H₅⁴⁺ as an irregular planar cluster, lowest π state: a lower bound from the local energy, built term by term

An electron moves around these fixed nuclei, with positions (x, y, z) in bohr:
  1: charge 1 at (−4.1, 3.9, 0)
  2: charge 1 at (−5.7, −3.4, 0)
  3: charge 1 at (0.2, −0.5, 0)
  4: charge 1 at (4.3, 4.2, 0)
  5: charge 1 at (5.2, −4.1, 0)
E is the lowest level that is odd in z. In atomic units, without the constant repulsion between the nuclei, H = −∇²/2 + V, where V is the sum over the nuclei of −(charge)/(distance from the nucleus). The lowest such state is χ = z times a positive function, as it has no nodes beyond those that its symmetry forces. Since ∇²χ = 0, ∇²(χf) = χΔf, where Δf = ∇²f + 2∇χ·∇f/χ.
A variational calculation with many Gaussians gives E ≈ −0.7075 (computed). The task is to prove a lower bound without a basis set.

Terms that are alike share a coefficient, and are written as sums:
  Σ is over all the nuclei
  Σ_A is over nucleus 1
  Σ_B is over nucleus 2
  Σ_C is over nucleus 3
  Σ_D is over nucleus 4
  Σ_F is over nucleus 5
  Σ_K is over the pair (1, 3), 6.2 apart
  Σ_L is over the pair (3, 5), 6.2 apart
  Σ_M is over the pair (3, 4), 6.2 apart
  Σ_N is over the pair (2, 3), 6.6 apart
  Σ_O is over the pair (1, 2), 7.5 apart
  Σ_P is over the pair (4, 5), 8.3 apart
Inside a sum, a is the electron's distance from the first nucleus and b from the second. So |∇a| = 1 and Δa = 4/a, and c = ∇a·∇b is the cosine of the angle between the directions to the two nuclei. Also r² = x² + y² + z².

The local energy of φ = χ exp(−S) is
  W = Hφ/φ = V + ΔS/2 − |∇S|²/2.
For any state ψ of this symmetry, integration by parts gives ⟨ψ|H − W|ψ⟩ = ∫|∇ψ − ψ∇φ/φ|²/2 ≥ 0, so E ≥ inf W (Barta's inequality). Here S must be finite inside the region. It may have cusps, but no kink across a surface, which would add a delta function to W. W is concave in the coefficients of S, so optimizing them is a convex problem with one constraint for each configuration, and only a few constraints are active. Adding a multiple of f to S changes W at the rate Δf/2 − ∇S·∇f. It can raise the best bound by at most its coefficient times the sum of these rates, weighted by the active constraints' Lagrange multipliers. Limits are for ε → 0⁺. Where W diverges, the constraint is that its leading coefficient is not negative, and the rates are those of that coefficient. The rates use the printed coefficients. Multipliers and optimized values are only computed. The multipliers add up to 1, apart from those where W diverges, and negligible ones are left out. “Proved” means that W ≥ the bound was verified for all configurations by interval arithmetic on boxes, with 1/r as a coordinate far away, and with each pole bounded through its coefficient. Proved bounds are rounded down, and the gaps and their percentages come from the bounds and E as printed.

Start with S = α Σ_A(a) + β Σ_B(a) + γ Σ_C(a) + δ Σ_D(a) + η Σ_F(a), a product of orbitals on all the nuclei. W's poles at the nuclei must not be negative, so α ≥ 1/2, β ≥ 1/2, γ ≥ 1/2, δ ≥ 1/2 and η ≥ 1/2. But far away all the ∇a are parallel, so |∇S|² tends to at least 25/4, and the best bound is only −25/8. S needs each cusp only near its own nucleus.

Each new term comes from a scan of simple ones, with additive constants sized from the variational calculation. Every candidate in turn is added, with all the coefficients roughly optimized, and one is picked by how close its bound comes to the computed E, with a penalty for a long formula. The other candidates shown are sampled afterwards, favouring those that gain, but leaving out any that beat it or nearly tie. Pairs of the candidates shown are tried too, though some may be skipped. A pair is kept only if it looks clearly better than those tried that include the term picked and have no tiny coefficient. The search also tries dropping a term that it added earlier, or changing any additive constant in it. These tries are reported only when they are adopted.

Round 1. About 380 candidates are tried for a term ζf, including these:
  f = ln(Σ_A(exp(−0.4a)) + Σ_B(exp(−0.4a)) + 2 Σ_C(exp(−0.4a)) + Σ_D(exp(−0.4a)) + Σ_F(exp(−0.4a))).
  f = Σ_M(ln(a + b)), Δf = Σ_M(4/(a(a + b)) + 4/(b(a + b)) − 2(1 + c)/(a + b)²).
  f = Σ_M(ab/(1 + a + b)), Δf = Σ_M(4a/(b(1 + a + b)) + 4b/(a(1 + a + b)) + 2c/(1 + a + b) − 2a(3 + c)/(1 + a + b)² − 2b(3 + c)/(1 + a + b)² + 4ab(1 + c)/(1 + a + b)³).
  f = Σ_M(a/(a + b)), Δf = Σ_M(4/(a(a + b)) − 2(3 + c)/(a + b)² − 4a/(b(a + b)²) + 4a(1 + c)/(a + b)³).
  f = Σ_L(ln(a + b)), Δf = Σ_L(4/(a(a + b)) + 4/(b(a + b)) − 2(1 + c)/(a + b)²).
  f = x²y²/(30 + r²)³, Δf = 2x²/(30 + r²)³ + 2y²/(30 + r²)³ − 78x²y²/(30 + r²)⁴ + 48r²x²y²/(30 + r²)⁵.
With all the coefficients optimized again:
  f | best ζ | bound
  ln(Σ_A(exp(−0.4a)) + Σ_B(exp(−0.4a)) + 2 Σ_C(exp(−0.4a)) + Σ_D(exp(−0.4a)) + Σ_F(exp(−0.4a))) | −1.3 | −0.720
  Σ_M(ln(a + b)) | 13 | −2.053
  Σ_M(ab/(1 + a + b)) | 2.2 | −1.210
  Σ_M(a/(a + b)) | no gain (meaning under about 1% of what is left to gain)
  Σ_L(ln(a + b)) | 16 | −2.118
  x²y²/(30 + r²)³ | no gain
Keep ln(Σ_A(exp(−0.4a)) + Σ_B(exp(−0.4a)) + 2 Σ_C(exp(−0.4a)) + Σ_D(exp(−0.4a)) + Σ_F(exp(−0.4a))), so that S = α Σ_A(a) + β Σ_B(a) + γ Σ_C(a) + δ Σ_D(a) + η Σ_F(a) + ζ ln(Σ_A(exp(−0.4a)) + Σ_B(exp(−0.4a)) + 2 Σ_C(exp(−0.4a)) + Σ_D(exp(−0.4a)) + Σ_F(exp(−0.4a))).
With ζ = −1.32, η = 0.1, δ = 0.09, γ = 0.06, β = 0.082 and α = 0.11, E ≥ −0.7203 is proved, which leaves a gap of 0.013 to the computed E.
At the optimum, the active constraints are:
  (1) (1, 0.3, 2.8), 3.0 from nucleus 3: multiplier 0.47
  (2) (−0.35, −0.97, 2.66), 2.8 from nucleus 3: multiplier 0.45
  (3) (−5.4, 4.9, 0), 1.6 from nucleus 1: multiplier 0.07
  (4) (5.2, 5, 0), 1.2 from nucleus 4: multiplier 0.01

Round 2. About 370 candidates are tried for a term κf, including these:
  f = ln(0.7 Σ_A(exp(−0.5a)) + Σ_B(exp(−0.5a)) + Σ_C(exp(−0.5a)) + Σ_D(exp(−0.5a)) + Σ_F(exp(−0.5a))).
  f = Σ_P(a/(3 + b)), Δf = Σ_P(4/(a(3 + b)) − 4a/(b(3 + b)²) − 2c/(3 + b)² + 2a/(3 + b)³).
  f = Σ_C(ln(3 + a)), Δf = Σ_C(4/(a(3 + a)) − 1/(3 + a)²).
  f = ln(2 Σ_A(exp(−0.5a)) + Σ_B(exp(−0.5a)) + Σ_C(exp(−0.5a)) + Σ_D(exp(−0.5a)) + Σ_F(exp(−0.5a))).
  f = xy/(3 + r²), Δf = 8r²xy/(3 + r²)³ − 18xy/(3 + r²)².
  f = Σ_M(1/(30 + ab)), Δf = Σ_M(−4a/(b(30 + ab)²) − 4b/(a(30 + ab)²) − 2c/(30 + ab)² + 2a²/(30 + ab)³ + 2b²/(30 + ab)³ + 4abc/(30 + ab)³).
With all the coefficients optimized again:
  f | rates at (1), (2), (3), (4) | weighted sum | best κ | bound
  ln(0.7 Σ_A(exp(−0.5a)) + Σ_B(exp(−0.5a)) + Σ_C(exp(−0.5a)) + Σ_D(exp(−0.5a)) + Σ_F(exp(−0.5a))) | 0.030, 0.013, −0.099, −0.33 | 0.0097 | 0.75 | −0.7152
  Σ_P(a/(3 + b)) | 0.018, −0.011, −0.0057, 0.062 | 0.0037 | 0.041 | −0.7199
  Σ_C(ln(3 + a)) | −0.0088, −0.0023, −0.064, −0.065 | −0.010 | −0.14 | −0.7192
  ln(2 Σ_A(exp(−0.5a)) + Σ_B(exp(−0.5a)) + Σ_C(exp(−0.5a)) + Σ_D(exp(−0.5a)) + Σ_F(exp(−0.5a))) | 0.039, 0.024, −0.13, −0.32 | 0.017 | 0.19 | −0.7181
  xy/(3 + r²) | −0.014, −0.019, 0.050, −0.051 | −0.012 | no gain
  Σ_M(1/(30 + ab)) | 0.000079, 0.00036, 0.0011, −0.0026 | 0.00025 | 4.7 | −0.7193
Keep ln(0.7 Σ_A(exp(−0.5a)) + Σ_B(exp(−0.5a)) + Σ_C(exp(−0.5a)) + Σ_D(exp(−0.5a)) + Σ_F(exp(−0.5a))), so that S = α Σ_A(a) + β Σ_B(a) + γ Σ_C(a) + δ Σ_D(a) + η Σ_F(a) + ζ ln(Σ_A(exp(−0.4a)) + Σ_B(exp(−0.4a)) + 2 Σ_C(exp(−0.4a)) + Σ_D(exp(−0.4a)) + Σ_F(exp(−0.4a))) + κ ln(0.7 Σ_A(exp(−0.5a)) + Σ_B(exp(−0.5a)) + Σ_C(exp(−0.5a)) + Σ_D(exp(−0.5a)) + Σ_F(exp(−0.5a))).
With κ = 0.75, ζ = −2.45, η = 0.09, δ = 0.115, γ = −0.019, β = 0.106 and α = 0.082, E ≥ −0.7155 is proved, which leaves a gap of 0.0080.
At the optimum, the active constraints are:
  (1) (−0.26, −0.38, 2.84), 2.9 from nucleus 3: multiplier 0.7
  (2) (2.5, 2.6, 2.8), 3.7 from nucleus 4: multiplier 0.18
  (3) (2.7, −2.8, 2.1), 3.5 from nucleus 5: multiplier 0.07
  (4) (−5.4, 4.9, 0), 1.6 from nucleus 1: multiplier 0.05
  (5) (0.2 + ε, −0.5, 0), on nucleus 3: εW → 2γ − 0.688ζ − 0.862κ − 1 (to three digits), multiplier 0.012

Round 3. About 350 candidates are tried for a term νf, including these:
  f = Σ_C(ln(3 + a²)), Δf = Σ_C(10/(3 + a²) − 4a²/(3 + a²)²).
  f = 1/Σ(a), for which, with m for the sum, ∇m = Σ((1)∇a), Δm = Σ(4/a) and Δf = 2|∇m|²/m³ − Δm/m².
  f = Σ_K(1/(a² + b²)), Δf = Σ_K(−20/(a² + b²)² + 8a²/(a² + b²)³ + 8b²/(a² + b²)³ + 16abc/(a² + b²)³).
  f = Σ_M(ln(10 + (a − b)²)), Δf = Σ_M(8(a − b)/(a(10 + (a − b)²)) − 8(a − b)/(b(10 + (a − b)²)) + 4(1 − c)/(10 + (a − b)²) + 8(a − b)²(c − 1)/(10 + (a − b)²)²).
  f = Σ_N(ln(a² + b²)), Δf = Σ_N(20/(a² + b²) − 4a²/(a² + b²)² − 4b²/(a² + b²)² − 8abc/(a² + b²)²).
  f = Σ_P(1/(30 + ab)), Δf = Σ_P(−4a/(b(30 + ab)²) − 4b/(a(30 + ab)²) − 2c/(30 + ab)² + 2a²/(30 + ab)³ + 2b²/(30 + ab)³ + 4abc/(30 + ab)³).
One more from the sample is left out, because its weighted sum of rates is unreliable.
With all the coefficients optimized again:
  f | rates at (1), (2), (3), (4), (5) | weighted sum | best ν | bound
  Σ_C(ln(3 + a²)) | −0.018, −0.085, −0.061, −0.17, 0 | −0.041 | −0.094 | −0.7140
  1/Σ(a) | 0.00012, 0.00040, 0.00015, 0.0014, −0.0032 | 0.00020 | 17 | −0.7131
  Σ_K(1/(a² + b²)) | 0.00092, 0.0011, 0.00085, 0.0031, 0 | 0.0011 | 0.49 | −0.7147
  Σ_M(ln(10 + (a − b)²)) | −0.039, 0.056, −0.021, 0.051, −0.51 | −0.022 | −0.010 | −0.7151
  Σ_N(ln(a² + b²)) | 0.020, −0.060, −0.031, −0.13, 0 | −0.0055 | −0.032 | −0.7151
  Σ_P(1/(30 + ab)) | 0.00026, −0.00035, −0.00092, 0.00061, 0 | 0.000085 | 6.1 | −0.7149
Keep 1/Σ(a), so that S = α Σ_A(a) + β Σ_B(a) + γ Σ_C(a) + δ Σ_D(a) + η Σ_F(a) + ζ ln(Σ_A(exp(−0.4a)) + Σ_B(exp(−0.4a)) + 2 Σ_C(exp(−0.4a)) + Σ_D(exp(−0.4a)) + Σ_F(exp(−0.4a))) + κ ln(0.7 Σ_A(exp(−0.5a)) + Σ_B(exp(−0.5a)) + Σ_C(exp(−0.5a)) + Σ_D(exp(−0.5a)) + Σ_F(exp(−0.5a))) + ν/Σ(a).
With ν = 17, κ = 0.7, ζ = −2.44, η = 0.1, δ = 0.118, γ = −0.003, β = 0.108 and α = 0.102, E ≥ −0.7133 is proved, which leaves a gap of 0.0058.
At the optimum, the active constraints are:
  (1) (0.1, −0.9, 2.4), 2.4 from nucleus 3: multiplier 0.33
  (2) (−1.5, 0.3, 2.1), 2.8 from nucleus 3: multiplier 0.23
  (3) (2.5, 2.2, 2.7), 3.8 from nucleus 4: multiplier 0.23
  (4) (2.5, −2.3, 2.1), 3.6 from nucleus 3: multiplier 0.11
  (5) (−6.7, 5.8, 0), 3.2 from nucleus 1: multiplier 0.1

Round 4. About 350 candidates are tried for a term τf, including these:
  f = Σ_P(b/(3 + a)), Δf = Σ_P(4/(b(3 + a)) − 4b/(a(3 + a)²) − 2c/(3 + a)² + 2b/(3 + a)³).
  f = ln(Σ(1/(5 + a)⁴)), for which, with m for the sum, ∇m = Σ((−4/(5 + a)⁵)∇a), Δm = Σ(20/(5 + a)⁶ − 16/(a(5 + a)⁵)) and Δf = Δm/m − |∇m|²/m².
  f = ln(Σ(1/(50 + a²))), for which, with m for the sum, ∇m = Σ((−2a/(50 + a²)²)∇a), Δm = Σ(8a²/(50 + a²)³ − 10/(50 + a²)²) and Δf = Δm/m − |∇m|²/m².
  f = Σ_P(b/(10 + a)), Δf = Σ_P(4/(b(10 + a)) − 4b/(a(10 + a)²) − 2c/(10 + a)² + 2b/(10 + a)³).
With all the coefficients optimized again:
  f | rates at (1), (2), (3), (4), (5) | weighted sum | best τ | bound
  Σ_P(b/(3 + a)) | 0.022, −0.0054, −0.040, 0.067, −0.0081 | 0.0034 | 0.041 | −0.7131
  ln(Σ(1/(5 + a)⁴)) | 0.00025, −0.0051, 0.023, 0.0012, 0.19 | 0.023 | 0.033 | −0.7125
  ln(Σ(1/(50 + a²))) | −0.0086, −0.019, −0.0010, −0.0096, 0.061 | −0.0024 | −0.55 | −0.7119
  Σ_P(b/(10 + a)) | 0.010, −0.0058, −0.013, 0.037, −0.017 | 0.0013 | 0.19 | −0.7130
Keep ln(Σ(1/(50 + a²))), so that S = α Σ_A(a) + β Σ_B(a) + γ Σ_C(a) + δ Σ_D(a) + η Σ_F(a) + ζ ln(Σ_A(exp(−0.4a)) + Σ_B(exp(−0.4a)) + 2 Σ_C(exp(−0.4a)) + Σ_D(exp(−0.4a)) + Σ_F(exp(−0.4a))) + κ ln(0.7 Σ_A(exp(−0.5a)) + Σ_B(exp(−0.5a)) + Σ_C(exp(−0.5a)) + Σ_D(exp(−0.5a)) + Σ_F(exp(−0.5a))) + ν/Σ(a) + τ ln(Σ(1/(50 + a²))).
With τ = −0.54, ν = 20, κ = 0.67, ζ = −2.34, η = 0.084, δ = 0.105, γ = 0.016, β = 0.093 and α = 0.0882, E ≥ −0.7122 is proved, which leaves a gap of 0.0047.
At the optimum, the active constraints with the largest multipliers are:
  (1) (0.07, −0.61, 3.17), 3.2 from nucleus 3: multiplier 0.59
  (2) (−2.4, 0.5, 0), 2.8 from nucleus 3: multiplier 0.1
  (3) (−6.4, 5.7, 0), 2.9 from nucleus 1: multiplier 0.09
  (4) (2.6, 2.2, 3.5), 4.4 from nucleus 4: multiplier 0.08

Round 5. About 350 candidates are tried for a term ξf, including these:
  f = ln(Σ_A(exp(−0.5a)) + Σ_B(exp(−0.5a)) + Σ_C(exp(−0.5a)) + 0.7 Σ_D(exp(−0.5a)) + Σ_F(exp(−0.5a))).
  f = 1/(10 + r²), Δf = 8r²/(10 + r²)³ − 10/(10 + r²)².
  f = Σ_K(ln(a + b)), Δf = Σ_K(4/(a(a + b)) + 4/(b(a + b)) − 2(1 + c)/(a + b)²).
  f = Σ_A(ln(3 + a²)), Δf = Σ_A(10/(3 + a²) − 4a²/(3 + a²)²).
  f = ln(Σ_A(exp(−0.5a)) + Σ_B(exp(−0.5a)) + Σ_C(exp(−0.5a)) + Σ_D(exp(−0.5a)) + 0.7 Σ_F(exp(−0.5a))).
  f = Σ_M(1/(3 + ab)), Δf = Σ_M(−4a/(b(3 + ab)²) − 4b/(a(3 + ab)²) − 2c/(3 + ab)² + 2a²/(3 + ab)³ + 2b²/(3 + ab)³ + 4abc/(3 + ab)³).
  f = Σ_P((a − b)²), Δf = Σ_P(20 − 8a/b − 8b/a − 4c).
With all the coefficients optimized again:
  f | best ξ | bound
  ln(Σ_A(exp(−0.5a)) + Σ_B(exp(−0.5a)) + Σ_C(exp(−0.5a)) + 0.7 Σ_D(exp(−0.5a)) + Σ_F(exp(−0.5a))) | 0.26 | −0.7114
  1/(10 + r²) | 0.38 | −0.7117
  Σ_K(ln(a + b)) | no gain
  Σ_A(ln(3 + a²)) | −0.0098 | −0.7119
  ln(Σ_A(exp(−0.5a)) + Σ_B(exp(−0.5a)) + Σ_C(exp(−0.5a)) + Σ_D(exp(−0.5a)) + 0.7 Σ_F(exp(−0.5a))) | no gain
  Σ_M(1/(3 + ab)) | −0.029 | −0.7119
  Σ_P((a − b)²) | no gain
Keep ln(Σ_A(exp(−0.5a)) + Σ_B(exp(−0.5a)) + Σ_C(exp(−0.5a)) + 0.7 Σ_D(exp(−0.5a)) + Σ_F(exp(−0.5a))), so that S = α Σ_A(a) + β Σ_B(a) + γ Σ_C(a) + δ Σ_D(a) + η Σ_F(a) + ζ ln(Σ_A(exp(−0.4a)) + Σ_B(exp(−0.4a)) + 2 Σ_C(exp(−0.4a)) + Σ_D(exp(−0.4a)) + Σ_F(exp(−0.4a))) + κ ln(0.7 Σ_A(exp(−0.5a)) + Σ_B(exp(−0.5a)) + Σ_C(exp(−0.5a)) + Σ_D(exp(−0.5a)) + Σ_F(exp(−0.5a))) + ν/Σ(a) + τ ln(Σ(1/(50 + a²))) + ξ ln(Σ_A(exp(−0.5a)) + Σ_B(exp(−0.5a)) + Σ_C(exp(−0.5a)) + 0.7 Σ_D(exp(−0.5a)) + Σ_F(exp(−0.5a))).
With ξ = 0.3, τ = −0.5, ν = 20, κ = 0.5, ζ = −2.557, η = 0.0924, δ = 0.0947, γ = −0.0033, β = 0.0896 and α = 0.0987, E ≥ −0.7116 is proved, which leaves a gap of 0.0041.
At the optimum, the active constraints with the largest multipliers are:
  (1) (0.4, −0.2, 3.1), 3.1 from nucleus 3: multiplier 0.66
  (2) (−6.7, 5.9, 0), 3.3 from nucleus 1: multiplier 0.1
  (3) (−3.3, −1.5, 0), 3.1 from nucleus 2: multiplier 0.07
  (4) (3.1, −2.3, 1.2), 3.0 from nucleus 5: multiplier 0.06

Round 6. About 330 candidates are tried for a term θf, including these:
  f = Σ_O(a/(1 + b)), Δf = Σ_O(4/(a(1 + b)) − 4a/(b(1 + b)²) − 2c/(1 + b)² + 2a/(1 + b)³).
  f = x²/(30 + r²)², Δf = 2/(30 + r²)² − 36x²/(30 + r²)³ + 24r²x²/(30 + r²)⁴.
  f = Σ_A(√(30 + a²)), Δf = Σ_A(5/√(30 + a²) − a²/((30 + a²)√(30 + a²))).
  f = z²/(30 + r²), Δf = 6/(30 + r²) − 18z²/(30 + r²)² + 8r²z²/(30 + r²)³.
With all the coefficients optimized again:
  f | best θ | bound
  Σ_O(a/(1 + b)) | no gain
  x²/(30 + r²)² | no gain
  Σ_A(√(30 + a²)) | 0.016 | −0.7113
  z²/(30 + r²) | −0.073 | −0.7108
Keep z²/(30 + r²), so that S = α Σ_A(a) + β Σ_B(a) + γ Σ_C(a) + δ Σ_D(a) + η Σ_F(a) + ζ ln(Σ_A(exp(−0.4a)) + Σ_B(exp(−0.4a)) + 2 Σ_C(exp(−0.4a)) + Σ_D(exp(−0.4a)) + Σ_F(exp(−0.4a))) + κ ln(0.7 Σ_A(exp(−0.5a)) + Σ_B(exp(−0.5a)) + Σ_C(exp(−0.5a)) + Σ_D(exp(−0.5a)) + Σ_F(exp(−0.5a))) + ν/Σ(a) + τ ln(Σ(1/(50 + a²))) + ξ ln(Σ_A(exp(−0.5a)) + Σ_B(exp(−0.5a)) + Σ_C(exp(−0.5a)) + 0.7 Σ_D(exp(−0.5a)) + Σ_F(exp(−0.5a))) + θz²/(30 + r²).
With θ = −0.07, ξ = 0.3, τ = −0.6, ν = 15, κ = 0.46, ζ = −2.53, η = 0.09, δ = 0.09, γ = −0.019, β = 0.0855 and α = 0.0952, E ≥ −0.711 is proved, which leaves a gap of 0.0035.

In all, S = 0.0952 Σ_A(a) + 0.0855 Σ_B(a) − 0.019 Σ_C(a) + 0.09 Σ_D(a) + 0.09 Σ_F(a) − 2.53 ln(Σ_A(exp(−0.4a)) + Σ_B(exp(−0.4a)) + 2 Σ_C(exp(−0.4a)) + Σ_D(exp(−0.4a)) + Σ_F(exp(−0.4a))) + 0.46 ln(0.7 Σ_A(exp(−0.5a)) + Σ_B(exp(−0.5a)) + Σ_C(exp(−0.5a)) + Σ_D(exp(−0.5a)) + Σ_F(exp(−0.5a))) + 15/Σ(a) − 0.6 ln(Σ(1/(50 + a²))) + 0.3 ln(Σ_A(exp(−0.5a)) + Σ_B(exp(−0.5a)) + Σ_C(exp(−0.5a)) + 0.7 Σ_D(exp(−0.5a)) + Σ_F(exp(−0.5a))) − 0.07z²/(30 + r²)
gives E ≥ −0.711. The gap is 0.49% of the binding energy, −E.